Tsirelson's bound for a Bell operator with 5 + 4 observables

Hermitian operators Aᵢ on one system and Bⱼ on another all square to 1. Let E₀ be the least mean of H over all such operators and all states. Does the bound for numbers ±1 still hold?
  (a) H = A₁(B₁ + B₂ + 3B₃) + A₂(2B₁ + 2B₂ − B₃ + B₄) + A₃(2B₁ − 3B₃) + A₄(3B₁ + 2B₃ + B₄) + A₅(3B₁ − B₄)
  (b) H = A₁(B₁ + B₂ + B₃) + A₂(B₁ − B₂ + B₃ + B₄) + A₃(B₁ + B₃) + A₄(B₁ + B₃ + B₄) + A₅(B₁ − B₄)
  (c) H = A₁(B₁ + B₂ + 2B₃) + A₂(B₁ + B₂ + B₃ + B₄) + A₃(B₁ − B₃) + A₄(B₁ + 2B₃ + B₄) + A₅(B₁ − B₄)

Bounds are rounded outwards (lower ones down, upper ones up). Percentages come from the rounded numbers as printed.

(a) Write H = Σ AᵢCᵢ. With numbers ±1, the best A's give −Σ|Cᵢ|, and B₁ = 1 loses nothing. The signs of the B's give Σ|Cᵢ| = 18 for ++++, 16 for +++−, 16 for ++−+, 14 for ++−−, 12 for +−++, 14 for +−+−, 14 for +−−+, 12 for +−−−. So classically H ≥ −18.

For operators, with braces for anticommutators,
  C₁² = 11 + {B₁, B₂} + 3{B₁, B₃} + 3{B₂, B₃}
  C₂² = 10 + 4{B₁, B₂} − 2{B₁, B₃} + 2{B₁, B₄} − 2{B₂, B₃} + 2{B₂, B₄} − {B₃, B₄}
  C₃² = 13 − 6{B₁, B₃}
  C₄² = 14 + 6{B₁, B₃} + 3{B₁, B₄} + 2{B₃, B₄}
  C₅² = 10 − 3{B₁, B₄}
Weights are chosen roughly in proportion to 1/√⟨Cᵢ²⟩ at a numerical minimum of ⟨H⟩. The anticommutators cancel or fit into squares: W = 3C₁² + 3C₂² + 4C₃² + 3C₄² + 6C₅² = 217 + 15{B₁, B₂} − 3{B₁, B₃} − 3{B₁, B₄} + 3{B₂, B₃} + 6{B₂, B₄} + 3{B₃, B₄} = 260 − [(3/2)(B₁ − 2B₂ − B₃ + 2B₄)² + (1/10)(9B₁ − 12B₂ + 5B₃)² + (1/10)(−3B₁ + 4B₂)² + (1/2)B₁²] ≤ 260. As ⟨AᵢCᵢ⟩² ≤ ⟨Cᵢ²⟩, Cauchy–Schwarz gives ⟨H⟩² ≤ (1/3 + 1/3 + 1/4 + 1/3 + 1/6)·260 = 1105/3, and E₀ ≥ −19.1921.

In a singlet, spin components along unit vectors a and b have the mean product −a·b, so an Aᵢ along Cᵢ gives minus its length. With Pauli matrices Z and X, take B₁ = Z, B₂ = (4/5)Z + (3/5)X, B₃ = X, B₄ = (3/5)Z + (4/5)X. Then
  C₁ = (9/5)Z + (18/5)X, of length 9√5/5
  C₂ = (21/5)Z + X, of length √466/5
  C₃ = 2Z − 3X, of length √13
  C₄ = (18/5)Z + (14/5)X, of length 2√130/5
  C₅ = (12/5)Z − (4/5)X, of length 4√10/5
and ⟨H⟩ ≤ −19.0384, which breaks the classical bound.

Hence −19.1921 ≤ E₀ ≤ −19.0384, a gap of 15% of the trial state's violation of the classical bound (19.0384 − 18 = 1.0384).

(b) The signs of the B's give Σ|Cᵢ| = 10 for ++++, 8 for +++−, 2 for ++−+, 6 for ++−−, 10 for +−++, 8 for +−+−, 4 for +−−+, 4 for +−−−. So classically H ≥ −10.

For operators,
  C₁² = 3 + {B₁, B₂} + {B₁, B₃} + {B₂, B₃}
  C₂² = 4 − {B₁, B₂} + {B₁, B₃} + {B₁, B₄} − {B₂, B₃} − {B₂, B₄} + {B₃, B₄}
  C₃² = 2 + {B₁, B₃}
  C₄² = 3 + {B₁, B₃} + {B₁, B₄} + {B₃, B₄}
  C₅² = 2 − {B₁, B₄}
Then W = 3C₁² + 2C₂² + 3C₃² + 2C₄² + 6C₅² = 41 + {B₁, B₂} + 10{B₁, B₃} − 2{B₁, B₄} + {B₂, B₃} − 2{B₂, B₄} + 4{B₃, B₄} = 69 − [(1/3)(−B₁ + 3B₂ − B₃ + 2B₄)² + (1/15)(8B₁ − 10B₃ + 5B₄)² + 5(−B₁ + B₃)² + (2/5)B₁²] ≤ 69. So ⟨H⟩² ≤ (1/3 + 1/2 + 1/3 + 1/2 + 1/6)·69 = 253/2, and E₀ ≥ −√506/2 ≥ −11.2473.

Take B₁ = Z, B₂ = X, B₃ = Z, B₄ = (3/5)Z − (4/5)X. Then
  C₁ = 2Z + X, of length √5
  C₂ = (13/5)Z − (9/5)X, of length √10
  C₃ = 2Z, of length 2
  C₄ = (13/5)Z − (4/5)X, of length √185/5
  C₅ = (2/5)Z + (4/5)X, of length 2√5/5
and ⟨H⟩ ≤ −11.0130, which breaks the classical bound.

Hence −11.2473 ≤ E₀ ≤ −11.0130, a gap of 23% of the trial state's violation of the classical bound (11.013 − 10 = 1.013).

(c) The signs of the B's give Σ|Cᵢ| = 12 for ++++, 10 for +++−, 4 for ++−+, 6 for ++−−, 8 for +−++, 6 for +−+−, 4 for +−−+, 10 for +−−−. So classically H ≥ −12.

For operators,
  C₁² = 6 + {B₁, B₂} + 2{B₁, B₃} + 2{B₂, B₃}
  C₂² = 4 + {B₁, B₂} + {B₁, B₃} + {B₁, B₄} + {B₂, B₃} + {B₂, B₄} + {B₃, B₄}
  C₃² = 2 − {B₁, B₃}
  C₄² = 6 + 2{B₁, B₃} + {B₁, B₄} + 2{B₃, B₄}
  C₅² = 2 − {B₁, B₄}
Then W = C₁² + C₂² + 4C₃² + C₄² + 3C₅² = 30 + 2{B₁, B₂} + {B₁, B₃} − {B₁, B₄} + 3{B₂, B₃} + {B₂, B₄} + 3{B₃, B₄} = 48 − [(1/2)(2B₁ − 2B₂ − B₃ + B₄)² + 4(B₂ − B₃)² + (5/2)(B₃ − B₄)²] ≤ 48. So ⟨H⟩² ≤ (1 + 1 + 1/4 + 1 + 1/3)·48 = 172, and E₀ ≥ −2√43 ≥ −13.1149.

Take B₁ = Z, B₂ = (4/5)Z + (3/5)X, B₃ = (4/5)Z + (3/5)X, B₄ = (3/5)Z + (4/5)X. Then
  C₁ = (17/5)Z + (9/5)X, of length √370/5
  C₂ = (16/5)Z + 2X, of length 2√89/5
  C₃ = (1/5)Z − (3/5)X, of length √10/5
  C₄ = (16/5)Z + 2X, of length 2√89/5
  C₅ = (2/5)Z − (4/5)X, of length 2√5/5
and ⟨H⟩ ≤ −12.9211, which breaks the classical bound.

Hence −13.1149 ≤ E₀ ≤ −12.9211, a gap of 21% of the trial state's violation of the classical bound (12.9211 − 12 = 0.9211).